Casimir inequalities for a spin-½ Heisenberg strip with three sites, one triangle and one pentagon per cell

Each cell n ∈ ℤ has spins aₙ, bₙ and cₙ of length ½ (ħ = 1), and

H = Σₙ [aₙ·bₙ + aₙ·cₙ + cₙ·aₙ₊₁ + bₙ·bₙ₊₁ + cₙ·cₙ₊₁].

Bound the ground-state energy per cell, e, in exact rationals by adding angular momenta.

Bounds and percentage ranges are rounded outwards (lower ends down, upper ends up), but a fraction's decimal after ≈ is rounded to the nearest. The gap and percentages come from the printed bounds.

Averaged over n, let x = ⟨aₙ·bₙ⟩, y = ⟨aₙ·cₙ + cₙ·aₙ₊₁⟩/2, z = ⟨bₙ·bₙ₊₁⟩ and u = ⟨cₙ·cₙ₊₁⟩, so that e = x + 2y + z + u. A block here is two groups of spins, with one coupling inside each and one between them. The pairs in a group of total length A add up to [A(A + 1) − Σs(s + 1)]/2, and groups of lengths A ≥ B have a scalar product in [−B(A + 1), AB]. A block's lowest level, averaged over its images under the lattice's symmetries, is a linear inequality on the means, and a linear program combines these.

Single bonds give x ≥ −3/4, y ≥ −3/4, z ≥ −3/4 and u ≥ −3/4, so e ≥ −3/4 − 3/2 − 3/4 − 3/4 = −15/4 = −3.75.

Blocks of three spins:
- b₂·(b₁ + a₂) ≥ −½×(1 + 1), so x + z ≥ −1 (the last optimum had −3/2).
- (c₁ + a₂ + c₂)² ≥ 3/4 (spin ½ or more) puts its three pairs' sum at or above (3/4 − 3×3/4)/2, so 2y + u ≥ −3/4 (was −9/4).
Then e = (x + z) + (2y + u) ≥ −1 − 3/4 = −7/4 = −1.75. An optimal point is x = −1/2, y = −1/8, z = −1/2, u = −1/2. Such blocks of four, five or six gain nothing in x, y, z and u alone.

Bring in the uncoupled p = ⟨bₙ·cₙ + cₙ·bₙ₊₁⟩/2, which must cancel in the end:
- With c₁ + b₂ + c₂ of length ½ or 3/2, 3 a₂·(c₁ + b₂ + c₂) + c₁·b₂ + c₁·c₂ + b₂·c₂ is at least −9/4 − 3/4 = −3 or −15/4 + 3/4 = −3, so 3x + 6y + u + 2p ≥ −3.
- b₂·(b₁ + a₂ + b₃) ≥ −½×(3/2 + 1), so x + 2z ≥ −5/4 (was −3/2).
- c₂·(c₁ + c₃) ≥ −½×(1 + 1), so u ≥ −1/2.
- With c₁ + c₂ of length 0 or 1, −2 b₂·(c₁ + c₂) + c₁·c₂ is at least 0 − 3/4 = −3/4 or −1 + 1/4 = −3/4, so u − 4p ≥ −3/4.
Then e = (1/6)(3x + 6y + u + 2p) + (1/2)(x + 2z) + (1/2)(2y + u) + (1/4)u + (1/12)(u − 4p) ≥ −1/2 − 5/8 − 3/8 − 1/8 − 1/16 = −27/16 = −1.6875. An optimal point is x = −5/8, y = −1/8, z = −5/16, u = −1/2, p = 1/16.

All two-group blocks of up to six among seven consecutive spins (ordered a₁, b₁, c₁, a₂, …), with 13 unknowns, give e ≥ −1.6220 from 12 inequalities, a separate certificate that is not printed. The uncoupled p was picked with hindsight, by trying subsets of the means in this program's certificate.

From above, take products of blocks in which two groups at full length are coupled to their least total spin. The projection theorem gives the moments, and a bond between blocks has their product. Periods of 1, 2 and 3 cells were searched.
- Single spins, repeated every two cells: point a₁, b₂, c₂ up and b₁, c₁, a₂ down. Then x = −1/4, y = (2×1/4 − 2×1/4)/4 = 0, z = −1/4 and u = −1/4, so e ≤ −3/4 = −0.75.
- Pairs, repeated every two cells: couple a₁ with b₁ to a singlet, so that ⟨a₁·b₁⟩ = −3/4; likewise c₁ with c₂; likewise a₂ with b₂. Then x = −3/4, y = 0, z = 0 and u = (−3/4 + 0)/2 = −3/8, so e ≤ −9/8 = −1.125.
- Up to five spins, repeated every two cells: couple b₁ + c₁ (spin 1) with a₁ to total spin ½, pointing up, so that, for example, ⟨a₁·b₁⟩ = −1/2, ⟨bᶻ₁⟩ = 1/3 and ⟨aᶻ₁⟩ = −1/6; likewise b₂ + c₂ with a₂, pointing down. Then x = −1/2, y = (2×1/18 − 2×1/2)/4 = −2/9, z = −1/9 and u = −1/9, so e ≤ −7/6 ≈ −1.1667.

Numerically, locally translation-invariant density matrices on 11 spins certify e ≥ −1.429 (2 s for the best cluster tried), and a matrix-product state of bond dimension 32 certifies e ≤ −1.395 (1 s). The gap between the rational bounds −1.6220 (from all two-group blocks) and −7/6 is 0.455, about 33% of |e| ≈ 1.395. By the numerical bounds, the rational lower bound's own error is 42 to 50% of that gap.

The matrix-product state has x = −0.552, y = −0.127, z = −0.244, u = −0.346 and p = 0.056 (uncertified). Its excess over −27/16 is the sum of each inequality's slack times its multiplier:

inequality | slack | multiplier | product
3x + 6y + u + 2p ≥ −3 | 0.348 | 1/6 | 0.058
x + 2z ≥ −5/4 | 0.210 | 1/2 | 0.105
2y + u ≥ −3/4 | 0.150 | 1/2 | 0.075
u ≥ −1/2 | 0.154 | 1/4 | 0.039
u − 4p ≥ −3/4 | 0.180 | 1/12 | 0.015

These products, from the rounded means, add up to 0.292.

With coupling J on the u bonds, e = x + 2y + z + Ju. Keep to coupled pairs. Other blocks then matter too:
- c₁·(a₁ + a₂) ≥ −½×(1 + 1), so y ≥ −1/2.
- a₂·(c₁ + b₂ + c₂) ≥ −½×(3/2 + 1), so x + 2y ≥ −5/4.

J | optimal x, y, z, u | e ≥
0 to 1/2 | −1/4, −1/2, −1/2, 1/4 | −7/4 + (1/4)J
1/2 to 1 | −3/4, −1/4, −1/4, −1/4 | −3/2 − (1/4)J
1 to 4 | −3/4, −1/8, −1/4, −1/2 | −5/4 − (1/2)J